The π population of C1 in cyclopropenone from density matrices under an energy cap

Cyclopropenone, C₃H₂O, is the planar ring C(O)–CH–CH, numbered 1 to 3 in that order, with O4 on C1. The ring atoms lie on a circle in the yz plane, with z pointing from its centre to C1 and numbers increasing from +z towards +y, and outside bonds are radial. Its bonds, and their symmetric copies, are C1–C2 = 1.44, C2–C3 = 1.35, C1–O4 = 1.20 and C–H = 1.09 Å. Ĥ is the Coulomb Hamiltonian of 4 π electrons (24 more are frozen) in 4 orbitals: π₁² π₂² of Hartree–Fock (RHF) in cc-pVDZ, and the 2 virtual π combinations closest to the STO-3G space. Its rounded integrals define a finite-basis problem, not the continuum one. Energies are in mEh, with totals counted from E(RHF) = −189.548 Eh. The Fock levels are π₁ −575 (38% on C1), π₂ −414 (42% on O4), π₃ 231 (50% each on C2 and C3) and π₄ 307 (62% on C1). Percentages are uncertified weights of orbitals on atoms and, below, of vectors in excitations i → a of the RHF determinant (only the largest are listed).

ψ is the lowest of 12 ¹A₁ states (in C₂v), and A is the π population of C1, the number of electrons in its atomic orbital. Operators are projected on these states. Atomic orbitals are the valence STO-3G functions, projected on the active orbitals and Löwdin-orthogonalized. Enclose ⟨A⟩ in ψ by semidefinite programs over the 53 elements of the one- and two-electron density matrices, given the electron number N, the spin S and an upper bound U on the energy. Bounds are rounded outwards. Widths are taken from the printed bounds; other table entries, intermediate steps and diagnostics use unrounded values.

The one-electron matrix of A has the rounded eigenvalues 0 (×3), 1. Filling the unrounded ones from either end with 2 pairs gives A₋ = 0 ≤ A ≤ A₊ = 2. Shell by shell, RHF gives 2×0.3835 (π₁) + 2×0.0022 (π₂) ≈ 0.771. Every state has ⟨O†O⟩ ≥ 0 for O ~ aa (D), a†a† (Q) and a†a (G), and ⟨O†O + OO†⟩ ≥ 0 for aaa (T1) and a†aa (T2). For O ~ a†a that keep its spin and spatial symmetry, the eigenstate ψ also obeys 3 Brillouin equations ⟨[Ĥ, O]⟩ = 0 (B) and, being the lowest, stability, ⟨[O†, [Ĥ, O]]⟩ ≥ 0 (St). So ⟨A⟩ lies between the extremes of A over all density matrices that pass these tests and have ⟨Ĥ⟩ ≤ U; no gap is needed. With U = −37.80, from full CI, verified dual solutions give these intervals, whose widths are in units of 0.0320, the distance from RHF's 0.7714 to the uncertified true 0.8034:
conditions | largest block | seconds | energy ≥ | ⟨A⟩ | width
D and occupations ≤ 2 | 7 | 0.11 | −671 | [A₋, 1.65] | 52
DQ | 7 | 0.14 | −45.8 | [0.68, 0.96] | 8.8
DQG | 10 | 0.21 | −38.9 | [0.75, 0.86] | 3.4
DQG + B | 10 | 0.22 | −38.9 | [0.789, 0.824] | 1.1
DQG + T1 + T2 | 36 | 0.57 | −37.803 | [0.8010, 0.8058] | 0.15
DQG + T1 + T2 + B | 36 | 0.52 | −37.803 | [0.8026, 0.8042] | 0.050

B removes 68% of the DQG width. It cannot raise the energy bound, since the relaxed set is closed under orbital rotations. T1 and T2 take the distance from that bound to U from 1.1 to 0.003, for which a square-root law predicts a width of 0.11×√(0.003/1.1) ≈ 0.0057; it is 0.0048. Keeping occupations between 0 and 2, DQG + B gives [0.781, 0.851] without D, [0.782, 0.853] without Q and [0.776, 0.862] without G.

On states of this N and S, with the squares O†O sorted by O's spin, the DQG certificates read, with rounded multipliers, A − 0.75 ⪰ 0.0246(U − Ĥ) + squares, whose mean in ψ includes 30% from singlet Q, 25% from singlet G and 22% from singlet D; and 0.86 − A ⪰ 0.0248(U − Ĥ) + squares, whose mean in ψ includes 33% from singlet Q, 24% from triplet G and 21% from singlet D. DQG's extreme one-electron density matrices (uncertified) differ most in:
element | of A | at the minimum | in ψ | at the maximum
π₁–π₄ | 0.485 | −0.031 | 0.018 | 0.071
π₄ | 0.614 | 0.034 | 0.036 | 0.046
π₁–π₂ | 0.029 | 0.011 | 0.008 | 0.002
π₂–π₄ | 0.037 | 0.056 | 0.063 | 0.062
The minimum has |⟨[Ĥ, O]⟩| = 75 for the rotation of π₁ into π₄, and a violated doublet T2 condition, led by a†(π₃) a(π₃) a(π₂). The maximum has |⟨[Ĥ, O]⟩| = 76 for the rotation of π₁ into π₄, and a violated doublet T2 condition, led by a†(π₃) a(π₃) a(π₂).

Looser caps give these intervals, beside the extremes over genuine states under the same cap:
cap U | all ¹A₁ states (uncertified) | DQG | DQG + B | DQG + B + St
none | – | [A₋, A₊] | [0.09, 2.00] | [0.34, 1.57]
0 (RHF) | [0.50, 1.12] | [0.49, 1.13] | [0.72, 0.95] | [0.72, 0.95]
−36.7 (CISD) | [0.75, 0.86] | [0.73, 0.89] | [0.782, 0.833] | [0.782, 0.833]
−37.80 (full CI) | [0.8011, 0.8057] | [0.75, 0.86] | [0.789, 0.824] | [0.789, 0.824]

Under the RHF and CISD caps, DQG + B gives a narrower interval than perfect knowledge of which density matrices belong to states would. With no cap, B and St leave 62% of DQG's interval, and B alone 96%. The RHF value, 0.77143, is first excluded by DQG + B, and DQG + T1 + T2 + B proves that correlation in this space raises ⟨A⟩ by 0.0311 to 0.0328.